A moment hierarchy for spins 1/2 on a polyhedron of 24 triangles and 6 quadrilaterals

All 20 sites have spin s = 1/2. H = Σ J Sᵢ·Sⱼ over 48 bonds:
J = 1 on the path 1–2–…–20, 1–3, 1–6, 2–6, 2–7, 2–20, 3–5, 3–14, 3–15, 4–6, 5–10, 5–14, 6–8, 7–12, 7–18, 7–20, 8–10, 8–12, 9–12, 10–13, 10–14, 11–13, 12–18, 13–17, 14–17, 15–17, 15–20, 16–20, 17–19, 18–20
It has 1,048,576 states and 6 site symmetries. Enclose its ground-state energy E₀.

Bounds are rounded outwards (lower ones down, upper ones up). Gaps and percentages come from the printed bounds.

Luttinger–Tisza. As a matrix, J + diag(μ) ⪰ 0 for μ = 1.33 on {1,4,9,11,16,19}, 2.26 on {2,5,8,13,15,18}, 4.51 on {3,6,10,12,17,20} and 2.09 on {7,14}. Then H + ½Σ μSᵢ² is a sum of squares, and E₀ ≥ −½Σ μ s(s+1) = −½(6×1.33×0.75 + 6×2.26×0.75 + 6×4.51×0.75 + 2×2.09×0.75) ≥ −19.793. With s² instead, unentangled states have ⟨H⟩ ≥ −6.598.

Or split H into solvable pieces and their symmetry images, and add up the minima. S(A) sums the spins on the sites A:
  0.5 S(3,6)·S(1,2,4,5) ≥ −0.5×1×(2 + 1) = −1.5; likewise S(10,12)·S(8,9,11,13) and S(17,20)·S(15,16,18,19)
  0.25 S(1,2,3)² ≥ 0.25×(1/2)×(3/2) = 0.1875; likewise S(4,5,6)², S(8,9,10)², S(11,12,13)², S(15,16,20)² and S(17,18,19)²
  0.25 S(1,2,6)² ≥ 0.25×(1/2)×(3/2) = 0.1875; likewise S(3,4,5)², S(8,9,12)², S(10,11,13)², S(15,16,17)² and S(18,19,20)²
  0.5 S(2,7,20)² ≥ 0.5×(1/2)×(3/2) = 0.375; likewise S(3,14,15)², S(5,10,14)², S(6,7,8)², S(7,12,18)² and S(13,14,17)²
Pairs in several pieces get their full J: 2×0.5 = 1 on 1–2, 1–3, 1–6, 2–3, 2–6 (and pairs equivalent by symmetry). Subtract the squares' s(s+1) terms, 18×0.75 = 13.5. So E₀ ≥ −3×1.5 + 6×0.1875 + 6×0.1875 + 6×0.375 − 13.5 = −13.5. Luttinger–Tisza's optimum would make 0.5 S(3,6)·S(1,2,4,5) ≈ −2.5, below its minimum.

Singlets on 1–6, 2–20, 3–14, 4–5, 7–18, 8–9, 10–13, 11–12, 15–16, 17–19 give E₀ ≤ −10×0.75 = −7.5.

Matrix-product states of spin 2 keeping 10, 30, 100 and 300 multiplets (6 s) certify E₀ ≤ −9.985, −10.153, −10.183 and −10.184. From below, minimize ⟨H⟩ over moments that obey ⟨O†O⟩ ≥ 0 for O in a growing span of operators, and two commutator conditions that any ground state meets. Quadratics are Sᵢ·Sⱼ, Sᵢ×Sⱼ and the symmetric traceless tensors SᵢᵃSⱼᵇ. Gaps are relative to the best trial energy, −10.184:
  the identity and the 20 spins, which is Luttinger–Tisza with the best μ (37 moments, <0.1 s): E₀ ≥ −19.748, gap 94%
  + quadratics on the 48 bonds (514 moments, 0.5 s): E₀ ≥ −11.210, gap 10%
  + ⟨[H, Sᵢ·Sⱼ×Sₖ]⟩ = 0 on connected sites, where it needs no new moments (514 moments, 0.4 s): E₀ ≥ −11.208, gap 10%
  + ⟨[O†, [H, O]]⟩ ≥ 0 on bonds (537 moments, 0.9 s): E₀ ≥ −11.185, gap 9.8%
So −0.5593 ≤ E₀/20 ≤ −0.5092. Entanglement gains at least −6.598 + 10.184 = 3.586, and the enclosure's width, 1.001, is 28% of that.

The quadratics gain 8.538 in reaching −11.210. That bound falls to −11.347 (2% of the gain lost) without Sᵢ·Sⱼ, falls to −12.150 (11% of the gain lost) without Sᵢ×Sⱼ and falls to −11.347 (2% of the gain lost) without the tensors.

Uncertified mean ⟨Sᵢ·Sⱼ⟩ in the last relaxation (trial state in brackets), for 54 of the 190 pairs:
  distance 1: −0.029 (0.117) on 6 pairs like 1–2, −0.335 (−0.361) on 6 pairs like 1–3, −0.382 (−0.399) on 6 pairs like 1–6, −0.257 (−0.254) on 6 pairs like 2–3, −0.203 (−0.233) on 6 pairs like 2–6, −0.303 (−0.357) on 6 pairs like 2–7, −0.283 (−0.240) on 6 pairs like 2–20
  distance 2: 0.221 (0.231) on 3 pairs like 1–4
  distance 3: 0.251 (0.147) on 6 pairs like 1–9
  distance 4: 0.216 (0.138) on 3 pairs like 1–11
The pieces' gap of 33% arises as the trial state's unrounded correlations give 0.5 S(3,6)·S(1,2,4,5) ≈ −1.25 against −1.5, 0.25 S(1,2,3)² ≈ 0.31 against 0.1875, 0.25 S(1,2,6)² ≈ 0.31 against 0.1875 and 0.5 S(2,7,20)² ≈ 0.56 against 0.375.

With ⟨H⟩ at most the trial energy, quadratics and commutators certify that in any ground state ⟨Sᵢ·Sⱼ⟩, averaged over the 6 pairs like 1–2, is in [−0.465, 0.246], which leaves its sign open. Likewise S(S+1) ≤ 27, so the total spin is at most 4.